Bounds on the lowest ²A₁ and ⁴B₂ levels of BeHe₂⁵⁺ (equilateral triangle, R = 1 bohr)

Three electrons move in the continuum around fixed nuclei: Be, He(1) and He(2) form an equilateral triangle of side R, where R = 1. In atomic units Ĥ = h₁ + h₂ + h₃ + 1/r₁₂ + 1/r₁₃ + 1/r₂₃, with h = −∇²/2 − 4/r_Be − 2/r_He(1) − 2/r_He(2). Energies omit the nuclear repulsion, 4/1 + 2·8/1 = 20. The point group is C2v, with Be at (0, 0, 0.43), He(1) at (0, 0.50, −0.43) and He(2) at (0, −0.50, −0.43). In each of the sectors ²A₁ (totally symmetric) and ⁴B₂ (transforming like y), the levels are E₀ ≤ E₁ ≤ …, with each multiplet counted once. Enclose E₀.

Bounds are rounded outwards (lower ones and ρ down, upper ones up). Percentage gaps come from the printed numbers.

The simplest bound unites the centres. With the hydrogen-like g_A = −∇²/2 − 8/r_A, h = (1/2)g_Be + (1/4)g_He(1) + (1/4)g_He(2), so dropping the repulsion and filling each g's shells gives at least −72 for doublets (1s² 2s) and −48 for quartets (1s 2s 2p). The states of h below −1.58 are counted by the eigenvalues above 1 of its Birman–Schwinger kernel. Expanding that in 1950 Sturmians, with a bound on the rest, shows that eigenvalue number 30 is at most 0.963, so there are only 29: 12×a₁ + 7×b₂ + 7×b₁ + 3×a₂. Gaussian orbitals |i⟩ approximate those, and 4×a₁ + b₂ + 2×b₁ + a₂ more allow for correlation. Bounds on their residuals prove h ≥ Σ eᵢ|i⟩⟨i| − 1.58(1 − P), where P projects on all 37. These are the main ones used below, with their radius about the centre of charge, their mean inverse distance from each kind of centre (which shows where they sit) and their e:

orbital | √⟨r²⟩ | ⟨1/r_Be⟩ | ⟨1/r_He(1)⟩ | e
1a₁ | 0.574 | 3.86 | 1.09 | −12.141
2a₁ | 0.802 | 1.45 | 1.75 | −7.839
1b₂ | 0.921 | 1.10 | 1.60 | −6.505
1b₁ | 1.03 | 1.20 | 0.96 | −5.362
3a₁ | 1.4 | 1.16 | 0.72 | −4.499
2b₂ | 1.3 | 1.05 | 0.99 | −3.973
4a₁ | 1.4 | 0.95 | 0.95 | −3.800
1a₂ | 1.6 | 0.72 | 0.74 | −3.219
3b₂ | 2.0 | 0.62 | 0.68 | −2.993

Without repulsion a configuration has its bare energy, the sum of its e. Bazley's projection restores part of the repulsion: by Cauchy–Schwarz, 1/r₁₂ is at least the operator that is (Q r₁₂ Q)⁻¹ on a set Q of orbital pairs and 0 elsewhere. One use of it is to split Ĥ into pairs, as half the sum of hᵢ + hⱼ + 2/rᵢⱼ. Each term is then above −17.992 (³A₁) as a triplet and −20.393 (¹A₁) as a singlet. That gives (3/4)(−17.992 − 20.393) ≥ −28.789 for doublets, which have on average 3/2 pairs of each kind, and (3/2)(−17.992) ≥ −26.988 for quartets, whose three pairs are all triplets. With the three projected repulsions kept together, a state with an electron outside P is only known to lie above the other two electrons' bound plus that electron's −1.58. That is a ceiling on the bounds, at −22.234 − 1.58 = −23.814 for doublets and −18.968 − 1.58 = −20.548 for quartets. With all pairs in Q, the sectors with the lowest bounds are:

sector | lowest configuration | bare | configurations | E₀ ≥
²A₁ | (1a₁)² 2a₁ | −12.141 − 12.141 − 7.839 = −32.121 | 4512 | −27.928
²B₂ | (1a₁)² 1b₂ | −12.141 − 12.141 − 6.505 = −30.787 | 4144 | −26.787
²B₁ | (1a₁)² 1b₁ | −12.141 − 12.141 − 5.362 = −29.644 | 4288 | −25.633
²A₂ | (1a₁)² 1a₂ | −12.141 − 12.141 − 3.219 = −27.501 | 3928 | −24.161
⁴B₂ | 1a₁ 2a₁ 1b₂ | −12.141 − 7.839 − 6.505 = −26.485 | 1928 | −23.640
⁴B₁ | 1a₁ 2a₁ 1b₁ | −12.141 − 7.839 − 5.362 = −25.342 | 1982 | −22.507
⁴A₁ | 1a₁ 2a₁ 3a₁ | −12.141 − 7.839 − 4.499 = −24.479 | 1968 | −21.960
⁴A₂ | 1a₁ 1b₂ 1b₁ | −12.141 − 6.505 − 5.362 = −24.008 | 1892 | −21.253

The next bare energies in ²A₁ are (1a₁)² 3a₁ at −28.781, (1a₁)² 4a₁ at −28.082 and 1a₁ (2a₁)² at −27.819. The next bare energies in ⁴B₂ are 1a₁ 2a₁ 2b₂ at −23.953, 1a₁ 1b₂ 3a₁ at −23.145 and 1a₁ 2a₁ 3b₂ at −22.973. With Q limited to pairs of the lowest orbitals (28 s in all), the ceiling and the first two levels' bounds are:

orbitals | ²A₁ ceiling | E₀ ≥ | E₁ ≥ | ⁴B₂ ceiling | E₀ ≥ | E₁ ≥
2 | −24.050 | −28.352 | −26.970 | −20.638 | −25.564 | −23.147
3 | −24.046 | −28.343 | −26.966 | −20.638 | −23.848 | −23.032
4 | −24.042 | −28.337 | −26.962 | −20.638 | −23.848 | −23.032
6 | −24.004 | −28.284 | −26.225 | −20.624 | −23.812 | −22.038
9 | −23.986 | −28.212 | −25.689 | −20.600 | −23.769 | −22.014
13 | −23.983 | −28.206 | −25.312 | −20.599 | −23.744 | −21.499
29 | −23.964 | −28.167 | −25.264 | −20.588 | −23.717 | −21.458
33 | −23.902 | −28.061 | −25.165 | −20.565 | −23.668 | −21.412
37 | −23.814 | −27.928 | −25.063 | −20.548 | −23.640 | −21.391

For a normalized ψ of K symmetrized correlated Gaussians, λ = ⟨Ĥ⟩ is an upper bound and r = (Ĥ − λ)ψ is the residual. If λ < ρ ≤ E₁, then (Ĥ − E₀)(Ĥ − ρ) ≥ 0, which gives Temple's E₀ ≥ λ − ‖r‖²/(ρ − λ). Even with half its kinetic energy, h is certified to stay above −22. So with T the electrons' kinetic energy and any s > 0, Ĥ + c ≥ (T + s)/2 for c = 66 + s/2. Dividing the product by Ĥ + c discounts the residual's short wavelengths, and gives the weighted bound E₀ ≥ λ − μ(ρ + c)/(ρ − λ) for a certified μ ≥ 2⟨r|(T + s)⁻¹|r⟩. Both norms are rounded up far enough to cover the rounding of λ.

²A₁ has ρ = −25.063, s = 20 and c = 76:

K | λ | ‖r‖² | μ | Temple's bound | weighted bound | seconds
4 | −27.354 | 91.1 | 0.379 | −67.2 | −35.781 | 0.3
8 | −27.517 | 70.3 | 0.198 | −56.2 | −31.627 | 0.7
16 | −27.608 | 47.3 | 0.0950 | −46.2 | −29.510 | 1.6
32 | −27.651 | 29.2 | 0.0295 | −39.0 | −28.232 | 5.4
64 | −27.664 | 16.0 | 0.00722 | −33.82 | −27.806 | 19
128 | −27.6674 | 7.07 | 0.00180 | −30.39 | −27.7027 | 69
256 | −27.66813 | 3.42 | 0.000383 | −28.99 | −27.67562 | 300

In the last row ρ − λ = 2.60513, so the weighted bound subtracts 0.000383·50.937/2.60513 ≤ 0.00749.

⁴B₂ has ρ = −21.391, s = 20 and c = 76:

K | λ | ‖r‖² | μ | Temple's bound | weighted bound | seconds
2 | −22.759 | 95.3 | 0.885 | −92.5 | −58.088 | 0.1
4 | −23.238 | 70.7 | 0.356 | −61.6 | −33.764 | 0.3
8 | −23.424 | 50.3 | 0.180 | −48.2 | −28.260 | 0.7
16 | −23.518 | 32.8 | 0.0664 | −39.0 | −25.223 | 2.2
32 | −23.551 | 19.6 | 0.0211 | −32.63 | −24.085 | 6.5
64 | −23.560 | 12.1 | 0.00601 | −29.14 | −23.712 | 21
128 | −23.5633 | 5.64 | 0.00147 | −26.16 | −23.6003 | 75

In the last row ρ − λ = 2.1723, so the weighted bound subtracts 0.00147·54.609/2.1723 ≤ 0.0370.

Here are the lower bounds together. In brackets is each one's gap to the best upper bound, relative to the ionization energy (the ion's ground energy, from a separate trial function, less this level's upper bound: −22.047 + 27.668 = 5.621 for ²A₁) and the mean electron repulsion (2.806 for ⁴B₂).

method | ²A₁ | ⁴B₂
united centres | −72 (789%) | −48 (871%)
bare | −32.121 (79%) | −26.485 (104%)
pairs | −28.789 (20%) | −26.988 (122%)
Bazley, 37 orbitals | −27.928 (4.6%) | −23.640 (2.7%)
Temple | −28.99 (24%) | −26.16 (93%)
weighted | −27.67562 (0.13%) | −23.6003 (1.3%)
E₀ ∈ | [−27.67562, −27.66813] | [−23.6003, −23.5633]

⁴B₂ − ²A₁ is in [4.06783, 4.11232], and the first row whose bound on ⁴B₂ proves that order is "bare". Adding 20 for the centres puts ²A₁ above −7.676, at least 7.921 above separated ground-state Be²⁺ + He⁺ + He²⁺ (at most −(4 − 5/16)² − 2 ≤ −15.597, by a screened 1s² trial function). Adding 20 for the centres puts ⁴B₂ above −3.601, at least 8.399 above separated ground-state Be³⁺ + He⁺ + He⁺ (−8 − 2 − 2 = −12). The lowest doublet is ²A₁, as the same methods give ²B₂ ≥ −26.787, ²B₁ ≥ −25.633 and ²A₂ ≥ −24.161. The lowest quartet is ⁴B₂, as the same methods give ⁴B₁ ≥ −22.507, ⁴A₁ ≥ −21.960 and ⁴A₂ ≥ −21.253. The last trial functions have these means, which are not bounds (Σ runs over the electrons or their pairs, and equivalent centres are averaged):

state | kinetic energy | r₁₂ | Σ1/rᵢⱼ | Σ1/r_Be | Σ1/r_He(1)
²A₁ | 17.303 | 0.979 | 4.183 | 8.394 | 3.895
⁴B₂ | 15.776 | 1.22 | 2.806 | 6.202 | 4.335